A lower bound from overlapping impurity models for a 10-site piece of the triangular lattice in the Hubbard model

The sites, with one orbital each, lie on a triangular grid:

 1   2           3
   4   5   6   7   8
         9      10

The 14 nearest-neighbour bonds are 1–2, 4–5–6–7–8, 1–4, 2–4, 2–5, 3–7, 3–8, 5–9, 6–9, 7–10 and 8–10. The Hamiltonian is H = −t Σ hᵢⱼ + Σ εᵢnᵢ + U Σ nᵢ↑nᵢ↓, where hᵢⱼ = Σσ (c†ᵢσ cⱼσ + h.c.) hops along a bond. Here t = 1 and U = 4, so energies are in units of t. The site energy εᵢ is −1 on site 9, and 0 elsewhere.

We bound E₀, the lowest energy of this finite lattice model with nine electrons, by writing H as small impurity models plus free electrons.

Bounds are rounded outwards (lower ones down, upper ones up). Gaps and their percentages come from the printed numbers.

The one-electron levels are −3.078, −2.601, −1.800, 0, 0.175, 0.374, 1, 1.298, 1.632 and 2, so nine free electrons leave an open shell, with one in the orbital at 0.175. The best determinant found gives −7.950 and a Lanczos vector of spin 1/2 over 52,920 determinants gives E₀ ≤ −9.078. The difference, 1.128, serves as the correlation energy.

Let P be the spin-summed density matrix of free electrons at a temperature τ. For τ = 1, the best of seven tried for single sites, the chemical potential is −0.24 and the occupations, each rounded from its full value, are 1.89, 1.83, 1.65, 0.88, 0.79, 0.70, 0.45, 0.35, 0.27 and 0.19. In P, site i is tied to just one other orbital, its bath fᵢ ∝ Σ Pᵢⱼcⱼ over j ≠ i. Since 4n↑n↓ = 2(n − 1)² + 2(n − 1), we take from H, for each site, the two-orbital piece 2(nᵢ − 1)² − vΣσ(c†ᵢσfᵢσ + h.c.) + a(nᵢ − 1) + b(Σσ f†ᵢσfᵢσ − 1), with fᵢ normalized. What remains has no interaction, and the lowest energies of all the parts add up to a lower bound, although the fᵢ overlap. A piece's lowest energy is taken over all electron numbers. Below, fᵢ is row i of 100P, rounded and without its smallest entries, for the first of the equivalent sites; v, a and b are tuned; and the slack is the piece's mean in the symmetry-averaged trial state less its bound.

sites | fᵢ ∝ | v | a | b | energy ≥ | slack
1 | 38c₂ + 38c₄ − 4c₆ − 4c₉ | 0.46 | 0.39 | −0.31 | −0.3878 | 0.143
2, 4 | 40c₄ + 38c₁ + 34c₅ − 4c₉ − 2c₆ − 2c₇ | 0.63 | 0.67 | −0.44 | −0.7056 | 0.150
3, 10 | 38c₈ + 35c₇ − 2c₅ − 2c₉ | 0.45 | 0.28 | −0.29 | −0.3666 | 0.138
5 | 36c₉ + 34c₂ + 34c₄ + 34c₆ − 2c₃ − 2c₈ − 2c₁₀ | 0.67 | 0.4 | −0.6 | −0.7518 | 0.196
6 | 38c₉ + 34c₅ + 34c₇ − 4c₁ − 2c₂ − 2c₄ − 2c₈ | 0.55 | 0.32 | −0.41 | −0.5234 | 0.199
7 | 37c₈ + 35c₃ + 35c₁₀ + 34c₆ − 2c₂ − 2c₄ − 2c₉ | 0.62 | 0.37 | −0.53 | −0.6570 | 0.193
8 | 38c₃ + 38c₁₀ + 37c₇ − 2c₅ − 2c₆ − 2c₉ | 0.57 | 0.5 | −0.41 | −0.5764 | 0.127
9 | 38c₆ + 36c₅ − 4c₁ − 4c₂ − 4c₄ − 2c₃ − 2c₇ − 2c₈ − 2c₁₀ | 0.58 | −0.44 | −0.22 | −0.5349 | 0.163

The 10 pieces add up to at least −5.5757. H's one-body matrix less theirs has eigenvalues e = −0.527, −0.282, −0.280, −0.279 (twice), −0.275, −0.273, 0.252, 0.530 and 0.913, and the remainder is Σ e(n − 1) over those orbitals, plus Σεᵢ + (U/2)(9 − 10) = −3. With 9 electrons Σ e(n − 1) is at least −2.515, so E₀ ≥ −3 − 2.515 − 5.5757 = −11.0907. The 10 pieces' slacks add up to 1.597, which is 79% of the 2.0127 between this and the upper bound.

With P unrounded, τ sets how far the baths reach. A piece can also be a bond with its baths (orthogonalized to it and each other), any one-body terms and tuned shares of U. Each bound is found and verified in about 0.3 s for sites and 0.9 s for bonds, and gaps are shares of the correlation energy.

τ | neighbours' share of Σ Pᵢⱼ², i ≠ j | E₀ ≥ from 10 sites | gap | E₀ ≥ from 14 bonds | gap
0.1 | 89% | −11.568 | 221% | −10.130 | 93%
0.2 | 94% | −11.374 | 204% | −10.082 | 89%
0.3 | 95% | −11.323 | 199% | −10.050 | 86%
0.5 | 97% | −11.268 | 194% | −9.986 | 80%
0.7 | 99% | −11.169 | 185% | −9.927 | 75%
1 | 99% | −11.071 | 177% | −9.866 | 70%
2 | 99.9% | −11.102 | 179% | −9.850 | 68%

At τ = 2, the 18 connected triples with their baths (up to six orbitals, 28 s) give E₀ ≥ −9.379, a gap of 27%. Without baths, the bounds and gaps are −14.377 (470%) for sites, −13.124 (359%) for bonds, −11.177 (186%) for triples and −9.845 (68%) for connected sets of four. At best, −9.379 ≤ E₀ ≤ −9.078. At other U, the best of those temperatures give:

U | best determinant | E₀ ≤ | τ | E₀ ≥ from sites | gap | τ | E₀ ≥ from bonds | gap
0.5 | −13.6699 | −13.6968 | 0.1 | −13.9835 | 1066% | 0.1 | −13.7422 | 169%
1 | −12.608 | −12.691 | 1 | −13.409 | 865% | 0.1 | −12.870 | 216%
2 | −10.868 | −11.207 | 1 | −12.388 | 348% | 1 | −11.596 | 115%
8 | −5.389 | −6.968 | 2 | −9.906 | 186% | 2 | −8.167 | 76%